Hydrogen in a spherical cavity with a harmonic potential: local-energy bounds

In atomic units, H = −½∇² − 1/r + 0.03125r² acts in the 3D continuum region r < 4, with ψ = 0 at r = 4. Bound E, the lowest level with ℓ = 0, from both sides. Levels are counted within that sector.

Bounds, including intermediate ones, are rounded outwards (lower ones down, upper ones up). Gaps and shortfalls come from the printed numbers.

The term 0.03125r² is at least 0. Removing the wall at r = 4 lowers every level, to the Coulomb level n = 1, so E ≥ −1²/(2·1²) = −0.5000. The tangent 1/r ≤ (1/8)/r² + 2 turns the empty cavity's Bessel order 1/2 into 0. That function's first positive zero exceeds 2.404, so E ≥ 2.404²/32 − 2 ≥ −1.820.

Put r = 4x and write the radial function as f(x). On 0 < x < 1,
  Hf = [−x f″ − 2f′ − (8 − 16x³)f]/(32x).
The boundary condition is f(1) = 0. If f > 0 inside, E lies between the extremes of the local energy e = Hf/f (Barta). For e to stay finite, f needs f′(0) = −4f(0) (the cusp) and f″(1) = −2f′(1).

For f = a₀ + a₁x + a₂x² + a₃x³ that means 4a₀ + a₁ = 0, a₀ + a₁ + a₂ + a₃ = 0 and a₁ + 3a₂ + 6a₃ = 0, so f = 3 − 12x + 14x² − 5x³ = (1 − x)(3 − 9x + 5x²). It has a zero between 0 and 1/2, since f(1/2) = −1/8, and gives no bound.

Degree 6 allows:
  f = (1 − x)(14 − 42x + 60x² − 49x³ + 22x⁴ − 4x⁵) = 14 − 56x + 102x² − 109x³ + 71x⁴ − 26x⁵ + 4x⁶,
  f′ = −56 + 204x − 327x² + 284x³ − 130x⁴ + 24x⁵,
  f″ = 204 − 654x + 852x² − 520x³ + 120x⁴,
  32x·Hf = −164x + 492x² − 324x³ − 684x⁴ + 1672x⁵ − 1776x⁶ + 1136x⁷ − 416x⁸ + 64x⁹,
  e = (−41 + 82x + x² − 170x³ + 248x⁴ − 196x⁵ + 88x⁶ − 16x⁷)/(112 − 336x + 480x² − 392x³ + 176x⁴ − 32x⁵).
Expand both polynomials in x^j(1 − x)^(7 − j):
j | numerator | denominator | ratio
0 | −41 | 112 | −0.366
1 | −205 | 448 | −0.458
2 | −368 | 816 | −0.451
3 | −370 | 888 | −0.417
4 | −217 | 608 | −0.357
5 | −93 | 256 | −0.363
6 | −30 | 64 | −0.469
7 | −4 | 8 | −0.500
The denominators are positive, so f has no other zero and e is a weighted mean of the ratios. Rows 7 and 4, rounded outwards, prove −0.500 ≤ E ≤ −0.356.

Degree 9 does better:
  f = (1 − x)(97 − 291x + 442x² − 475x³ + 435x⁴ − 338x⁵ + 196x⁶ − 71x⁷ + 12x⁸) = 97 − 388x + 733x² − 917x³ + 910x⁴ − 773x⁵ + 534x⁶ − 267x⁷ + 83x⁸ − 12x⁹,
  f′ = −388 + 1466x − 2751x² + 3640x³ − 3865x⁴ + 3204x⁵ − 1869x⁶ + 664x⁷ − 108x⁸,
  f″ = 1466 − 5502x + 10920x² − 15460x³ + 16020x⁴ − 11214x⁵ + 4648x⁶ − 864x⁷,
  32x·Hf = −1294x + 5140x² − 9312x³ + 9702x⁴ − 4516x⁵ − 3992x⁶ + 10720x⁷ − 11952x⁸ + 8640x⁹ − 4272x¹⁰ + 1328x¹¹ − 192x¹²,
  e = (−647 + 1923x − 2733x² + 2118x³ − 140x⁴ − 2136x⁵ + 3224x⁶ − 2752x⁷ + 1568x⁸ − 568x⁹ + 96x¹⁰)/(1552 − 4656x + 7072x² − 7600x³ + 6960x⁴ − 5408x⁵ + 3136x⁶ − 1136x⁷ + 192x⁸).
Expand both polynomials in x^j(1 − x)^(10 − j):
j | numerator | denominator | ratio
0 | −647 | 1552 | −0.41688
1 | −4547 | 10864 | −0.41854
2 | −14541 | 35008 | −0.41536
3 | −28158 | 67600 | −0.41654
4 | −36176 | 86592 | −0.41778
5 | −32292 | 77232 | −0.41812
6 | −20308 | 48800 | −0.41615
7 | −9042 | 21696 | −0.41676
8 | −2737 | 6560 | −0.41723
9 | −513 | 1232 | −0.41640
10 | −47 | 112 | −0.41964
Rows 10 and 2, rounded outwards, prove −0.41965 ≤ E ≤ −0.41536. Subdivision sharpens that to −0.41965 ≤ E ≤ −0.41687, with e least at x = 1.

The next level in the sector is Δ ≈ 1.01 higher. Polynomials fitted to flatten e about a numerical solution's energy, checked exactly, give:
degree | lower | upper | gap/Δ | seconds
5 | −0.48 | −0.30 | 0.18 | 0.007
7 | −0.4205 | −0.4126 | 0.0078 | 0.01
9 | −0.41715 | −0.41690 | 2.5e-4 | 0.01
11 | −0.4170310 | −0.4170254 | 5.5e-6 | 0.02
14 | −0.417028227 | −0.417028206 | 2.1e-8 | 0.03

At E ≈ −0.4170 the eigenfunction's series begins 1 − 4x + 7.56x² − 9.49x³ + 9.64x⁴ − 8.92x⁵, and f/97 begins 1 − 4x + 7.56x² − 9.45x³ + 9.38x⁴ − 7.97x⁵. The printed f of degree 9 has ⟨r⟩ ≈ 1.254, against 1.254 for the eigenfunction (both uncertified). Its bounds are 0.0028 Δ apart, while its mean energy is only 3.5e-9 Δ above E (from unrounded values). The comparison bounds fall short of the best upper bound by 0.082 Δ (free atom) and 1.4 Δ (inverse-square tangent).

The sector's lowest level of H + gr² is concave in g, with slope ⟨r²⟩. Local-energy bounds put it above −0.4150467 at g = 0.001, above −0.4190174 at g = −0.001 and below −0.4170282 at g = 0. The two chords give 1.9815 ≤ ⟨r²⟩ ≤ 1.9892.